Order of two Bloch levels at Γ in a tetragonal lattice with space group P4/nnc

A particle in the infinite continuum has H = −∇² + V, with

V = −0.8 C₁ − 0.5 C₂
C₁ = sin x sin z + sin y sin z
C₂ = sin 2x cos y sin 2z − cos x sin 2y sin 2z

The coordinates are the phases bᵢ·r of the cell's reciprocal basis, so ∇² = ∂x² + ∂y² + 0.75∂z², with energies in units of ħ²b₁²/2m. Reciprocal vectors G = (h, j, l) have integer entries, and |G|² = h² + j² + 0.75l².

At Bloch vector k = (0, 0, 0), sector A is even under (x, y, z) → (−x, −y, −z), and odd under (−x, y + π, z + π) and (−y, −x, z + π). Sector B is odd under (−x, y + π, z + π), (−y, −x, z + π) and (x + π, y + π, −z). Bound their lowest levels, E_A and E_B, and Δ = E_B − E_A.

Bounds are rounded outwards (lower ones down, upper ones up). Percentages, and bounds on Δ for this V, come from the printed numbers.

Term by term V ≥ −(0.8×2 + 0.5×2) = −2.6, and subdividing the cell proves V ≥ v = −1.61.

Sector A has symmetrized waves of kinetic energy 0.75, 2.75, 4, …, of which eleven are needed.

function | kinetic energy t | mean square
f₁ = cos z | 0.75 | 1/2
f₂ = sin x sin y cos z | 2.75 | 1/8
f₃ = sin x sin 2z + sin y sin 2z | 4 | 1/2
f₄ = cos 2x cos z + cos 2y cos z | 4.75 | 1/2
f₅ = sin 2x cos y sin z − cos x sin 2y sin z | 5.75 | 1/4
f₆ = cos 3z | 6.75 | 1/2
f₇ = sin x sin y cos 3z | 8.75 | 1/8
f₈ = cos 3x cos y − cos x cos 3y | 10 | 1/2
f₉ = cos 2x cos 3z + cos 2y cos 3z | 10.75 | 1/2
f₁₀ = sin 2x cos y sin 3z − cos x sin 2y sin 3z | 11.75 | 1/4
f₁₁ = cos 3x cos y cos 4z − cos x cos 3y cos 4z | 22 | 1/4

C₁f₁ = (1/2) f₃
C₂f₁ = (1/2) f₅ + (1/2) f₁₀
Vf₁ = −0.4 f₃ − 0.25 f₅ − 0.25 f₁₀
C₁f₃ = (1/2) f₁ + f₂ − (1/4) f₄ − (1/2) f₆ − f₇ + (1/4) f₉
C₂f₃ = −(1/4) f₈ + (1/4) f₁₁
Vf₃ = −0.4 f₁ − 0.8 f₂ + 0.2 f₄ + 0.4 f₆ + 0.8 f₇ + 0.125 f₈ − 0.2 f₉ − 0.125 f₁₁

So f₁ has energy θ = 0.75, and squared couplings (after normalization) w₃ = 0.4² = 0.16, w₅ = 0.25²/2 = 0.03125 and w₁₀ = 0.25²/2 = 0.03125. Orthogonal to f₁ and f₃, H ≥ t + v ≥ 2.75 − 1.61 = 1.14. So E = 0.682 is a lower bound if the Schur complement of H − E on f₁ and f₃ is nonnegative. Each other function lowers that by at most the product of its couplings over t + v − E, which leaves 1/2 × [[a, b], [b, c]], with
a = 0.068 − 0.03125/3.458 − 0.03125/9.458 ≥ 0.0556
c = 3.318 − 0.16/0.458 − 0.04/2.458 − 0.16/4.458 − 0.16/6.458 − 0.015625/7.708 − 0.04/8.458 − 0.0078125/19.708 ≥ 2.8845
b = −0.4
As a > 0 and ac ≥ b², E_A ≥ 0.682. From above, f₁ + u f₃ has energy (0.75 − 0.8 u + 4 u²)/(1 + u²), and u = 0.12 gives E_A ≤ 0.702.

Sector B starts at t = 0.75, 1, 2.75, …, of which eight are needed.

function | t | mean square
g₁ = sin z | 0.75 | 1/2
g₂ = sin x + sin y | 1 | 1
g₃ = sin x sin y sin z | 2.75 | 1/8
g₄ = sin x cos 2z + sin y cos 2z | 4 | 1/2
g₅ = cos 2x sin z + cos 2y sin z | 4.75 | 1/2
g₆ = sin 2x cos y cos z − cos x sin 2y cos z | 5.75 | 1/4
g₇ = sin 2x cos y cos 3z − cos x sin 2y cos 3z | 11.75 | 1/4
g₈ = cos 3x cos y sin 2z − cos x cos 3y sin 2z | 13 | 1/4

C₁g₁ = (1/2) g₂ − (1/2) g₄
C₂g₁ = (1/2) g₆ − (1/2) g₇
Vg₁ = −0.4 g₂ + 0.4 g₄ − 0.25 g₆ + 0.25 g₇
C₁g₂ = g₁ + 2 g₃ − (1/2) g₅
C₂g₂ = −(1/2) g₈
Vg₂ = −0.8 g₁ − 1.6 g₃ + 0.4 g₅ + 0.25 g₈

Here θ = 0.75, and w₂ = 0.4²×2 = 0.32, w₄ = 0.4² = 0.16, w₆ = 0.25²/2 = 0.03125 and w₇ = 0.25²/2 = 0.03125. Keeping g₁ and g₂, with E = 0.1 below 2.75 − 1.61:
a = 0.65 − 0.16/2.29 − 0.03125/4.04 − 0.03125/10.04 ≥ 0.569
c = 1.8 − 0.64/1.04 − 0.16/3.04 − 0.03125/11.29 ≥ 1.129
b = −0.8
As a > 0 and ac ≥ b², E_B ≥ 0.1. From above, g₁ + u g₂ has energy (0.75 − 1.6 u + 2 u²)/(1 + 2 u²), and u = 0.57 gives E_B ≤ 0.30.

So far −0.602 ≤ Δ ≤ −0.382, which already puts B lower. Now let P project on a sector's n functions of least kinetic energy, listed above or not. Ritz's upper bound ignores the rest. Schur's lower bound keeps the couplings to them, but lowers V to −1.61 among them. Aronszajn's lowers W = V + 1.61 ≥ 0 to WP(PWP)⁻¹PW, and also bounds the second level, which Temple's inequality needs.

sector | n | Ritz (upper) | Schur | Aronszajn | Temple | (upper − best lower)/splitting | time
A | 1 | 0.750 | 0.646 | 0.652 | 0.179 | 20% | 4 ms
A | 3 | 0.701 | 0.687 | 0.687 | 0.665 | 2.8% | 4 ms
A | 7 | 0.6938 | 0.6900 | 0.6901 | 0.6763 | 0.74% | 5 ms
A | 16 | 0.690661 | 0.690642 | 0.690642 | 0.690490 | 0.0038% | 5 ms
A | 37 | 0.69064495 | 0.69064402 | 0.69064403 | 0.69063284 | 0.00018% | 9 ms
B | 1 | 0.75 | −0.83 | −0.65 | −4.30 | 281% | 5 ms
B | 3 | 0.243 | 0.165 | 0.174 | 0.047 | 14% | 4 ms
B | 7 | 0.1958 | 0.1927 | 0.1928 | 0.1715 | 0.60% | 5 ms
B | 16 | 0.19376 | 0.19310 | 0.19310 | 0.18704 | 0.13% | 5 ms
B | 37 | 0.1931788 | 0.1931768 | 0.1931768 | 0.1931405 | 0.00040% | 8 ms

Hence −0.49746815 ≤ Δ ≤ −0.49746523, and B is lower. Among all the levels at this k (uncertified), E_A is band 3 and E_B is band 2.

First-order perturbation theory gives Δ = 0, missing the splitting. Second order gives 0.75 − 0.16/3.25 − 0.03125/5 − 0.03125/11 ≈ 0.6917 for A, which is provably too high, by about 0.21% of |Δ|. For B it gives 0.75 − 0.32/0.25 − 0.16/3.25 − 0.03125/5 − 0.03125/11 ≈ −0.5883, which is provably too low, by about 157% of |Δ|.

With λV in place of V, the two unrounded second-order sums predict Δ ≈ −1.28 λ².

λ | predicted | certified Δ
−1 | −1.28 | [−0.498, −0.497]
0.25 | −0.0800 | [−0.0652, −0.0651]
0.5 | −0.320 | [−0.194, −0.193]
1 | −1.28 | [−0.498, −0.497]
2 | −5.12 | [−1.16, −1.15]
4 | −20.5 | [−2.32, −2.31]